Two-sided bounds for a Dirac particle in an inverse cube root

In the continuum in three dimensions (ħ = c = 1, unit mass), the radial Dirac equations are G′ + κG/r = (1 + E − V)F and F′ − κF/r = (1 − E + V)G, with V = −0.5/r^(1/3). Bound the lowest level above −1 for κ = −1 (1s1/2), κ = −2 (2p3/2) and κ = 1 (2p1/2). Errors are relative to the binding energy 1 − E.

Bounds are rounded outwards (lower ones down, upper ones up). Errors come from the printed numbers.

Eliminating F shows that Q = ∫[(G′ + κG/r)²/(1 + E − V) + (1 − E + V)G²] dr vanishes on an eigenfunction. Its denominator is positive for E > −1, as V ≤ 0. Completing the square with any guess y(r) for −F/G gives Q ≥ ∫(1 + y²)(L − E)G² dr, where L = V + (1 − y² + y′ − 2κy/r)/(1 + y²). So E ≥ inf L. Since Q falls as E rises, any G with Q < 0 at a trial energy under 1 puts a level below it (Talman's minimax). Averages are taken in G². From a simple start, and with coefficients from convex optimization, each step adds the term that does best and can be rounded and proved in interval arithmetic, with near ties going to the shorter formula. A few of the others, picked by rank, are compared with it, using unrounded and uncertified optima. The tables give L at a few radii, the lower bound's error, and the time to round and prove it. Errors are measured from the middle of a validated node count's interval.

Take κ = −1 (1s1/2).
1. With y = 0.17, L = V + (0.9711 + 0.34/r)/1.0289 ≥ 0.707, tightest at r ≈ 2.8.
2. Adding 1/(5 + r) removes 91% of the error. That gain would be 99% as large with r/(2 + r) and 45% with r/(4 + r²). With y = 0.287 − 1.027/(5 + r), y′ + 2y/r = 0.574/r − 1.027(10 + r)/(r(5 + r)²) and L ≥ 0.7226, tightest at r ≈ 2.1 and 8.4.
3. Adding 1/(0.5 + r) removes 90% of the error. That gain would be 97% as large with r/√(1 + r²) and 34% with r/(20 + r). With y = 0.277 − 0.8772/(5 + r) − 0.0433/(0.5 + r), y′ + 2y/r = 0.554/r − 0.8772(10 + r)/(r(5 + r)²) − 0.1732(1 + r)/(r(1 + 2r)²) and L ≥ 0.724, tightest at r ≈ 1.6 and 5.4.
4. Adding r/√(25 + r²) removes 48% of the error. That gain would be 86% as large with r/(4 + r²) and 12% with r e^(−0.5r). With y = 0.305 − 1.029/(5 + r) − 0.0419/(0.5 + r) − 0.01815r/√(25 + r²), y′ + 2y/r = 0.61/r − 1.029(10 + r)/(r(5 + r)²) − 0.1676(1 + r)/(r(1 + 2r)²) − 0.01815(75 + 2r²)/(25 + r²)^(3/2) and L ≥ 0.724078, tightest at r ≈ 2.1 and 6.6.
A node count gives 0.7241629 < E < 0.7241630.
step | L(0.7) | L(2) | L(3.8) | L(6.4) | L(10) | error | time
1 | 0.853 | 0.712 | 0.710 | 0.726 | 0.745 | 6.2% | 20 ms
2 | 0.7473 | 0.7227 | 0.7232 | 0.7229 | 0.7228 | 0.57% | 0.1 s
3 | 0.72525 | 0.72405 | 0.72409 | 0.72406 | 0.72513 | 0.059% | 0.3 s
4 | 0.72547 | 0.724080 | 0.724131 | 0.724081 | 0.724356 | 0.031% | 0.4 s
G = r e^(−0.34r) has ⟨V⟩ ≈ −0.330768 and ⟨0.34²/(1.7256 − V)⟩ ≈ 0.056287, whose sum is below −0.2744, so E ≤ 0.7256 (0.52%). G = r e^(−0.4√(r² + 4)) has ⟨V⟩ ≈ −0.3325389 and ⟨(0.4r/√(4 + r²))²/(1.7243 − V)⟩ ≈ 0.0568319, whose sum is below −0.2757, so E ≤ 0.7243 (0.050%). The Schrödinger equation gives about 0.725128, rest mass included, which these bounds exclude even without the node count.

Take κ = −2 (2p3/2).
1. With y = 0.15, L = V + (0.9775 + 0.6/r)/1.0225 ≥ 0.7783, tightest at r ≈ 6.6.
2. Adding 1/(5 + r) removes 95% of the error. That gain would be 99.9% as large with r/(10 + r). With y = 0.217 − 0.884/(5 + r), y′ + 4y/r = 0.868/r − 0.884(20 + 3r)/(r(5 + r)²) and L ≥ 0.78455, tightest at r ≈ 8.3.
3. Adding r/(100 + r²) removes 92% of the error. That gain would be 92% as large with r e^(−0.1r). With y = 0.24 − 1.009/(5 + r) − 0.26526r/(100 + r²), y′ + 4y/r = 0.96/r − 1.009(20 + 3r)/(r(5 + r)²) − 0.26526(500 + 3r²)/(100 + r²)² and L ≥ 0.784879, tightest at r ≈ 2.3, 6.6 and 13.
A node count gives 0.7849077 < E < 0.7849078.
step | L(2) | L(4.8) | L(7.7) | L(11) | L(20) | error | time
1 | 0.8525 | 0.7818 | 0.7790 | 0.7845 | 0.8011 | 3.1% | 20 ms
2 | 0.78467 | 0.78500 | 0.78457 | 0.78487 | 0.78846 | 0.17% | 0.1 s
3 | 0.784929 | 0.784920 | 0.784888 | 0.784895 | 0.785167 | 0.013% | 0.3 s
G = r² e^(−0.3r) has ⟨V⟩ ≈ −0.2585017 and ⟨0.3²/(1.78555 − V)⟩ ≈ 0.0440488, whose sum is below −0.21445, so E ≤ 0.78555 (0.30%). G = r² e^(−0.347√(r² + 16)) has ⟨V⟩ ≈ −0.25919462 and ⟨(0.347r/√(16 + r²))²/(1.784953 − V)⟩ ≈ 0.04414690, whose sum is below −0.215047, so E ≤ 0.784953 (0.021%).

Take κ = 1 (2p1/2).
1. With y = −0.2, L = V + (0.96 + 0.4/r)/1.04 ≥ 0.703, tightest at r ≈ 3.5.
2. Adding 1/(1 + r) removes 98% of the error. That gain would be 98% as large with r/(0.2 + r). With y = 0.213 − 2.137/(1 + r), y′ − 2y/r = −0.426/r + 2.137(2 + 3r)/(r(1 + r)²) and L ≥ 0.7811, tightest at r ≈ 3.4 and 9.7.
3. Adding r/(4 + r²) removes 54% of the error. That gain would be 89% as large with r e^(−0.5r). With y = 0.21 − 2.6/(1 + r) + 0.426r/(4 + r²), y′ − 2y/r = −0.42/r + 2.6(2 + 3r)/(r(1 + r)²) − 0.426(4 + 3r²)/(4 + r²)² and L ≥ 0.78208, tightest at r ≈ 2.3 and 8.1.
A node count gives 0.7829177 < E < 0.7829178.
step | L(2) | L(4.5) | L(7.4) | L(11) | L(20) | error | time
1 | 0.719 | 0.706 | 0.718 | 0.733 | 0.758 | 37% | 20 ms
2 | 0.7937 | 0.7816 | 0.7814 | 0.7812 | 0.7852 | 0.84% | 0.2 s
3 | 0.78254 | 0.78260 | 0.78211 | 0.78253 | 0.78724 | 0.39% | 0.2 s
G = r² e^(−0.31r) has ⟨V⟩ ≈ −0.2613426 and ⟨(3/r − 0.31)²/(1.78339 − V)⟩ ≈ 0.0447249, whose sum is below −0.21661, so E ≤ 0.78339 (0.22%). G = r^2.35 e^(−0.362r) has ⟨V⟩ ≈ −0.26185087 and ⟨(3.35/r − 0.362)²/(1.782996 − V)⟩ ≈ 0.04484679, whose sum is below −0.217004, so E ≤ 0.782996 (0.036%).

Without the node counts, the best bounds above put E(−2) − E(−1) between 0.06057 and 0.06088, and E(1) − E(−2) between −0.00288 and −0.00188, which fixes the sign of this spin–orbit splitting.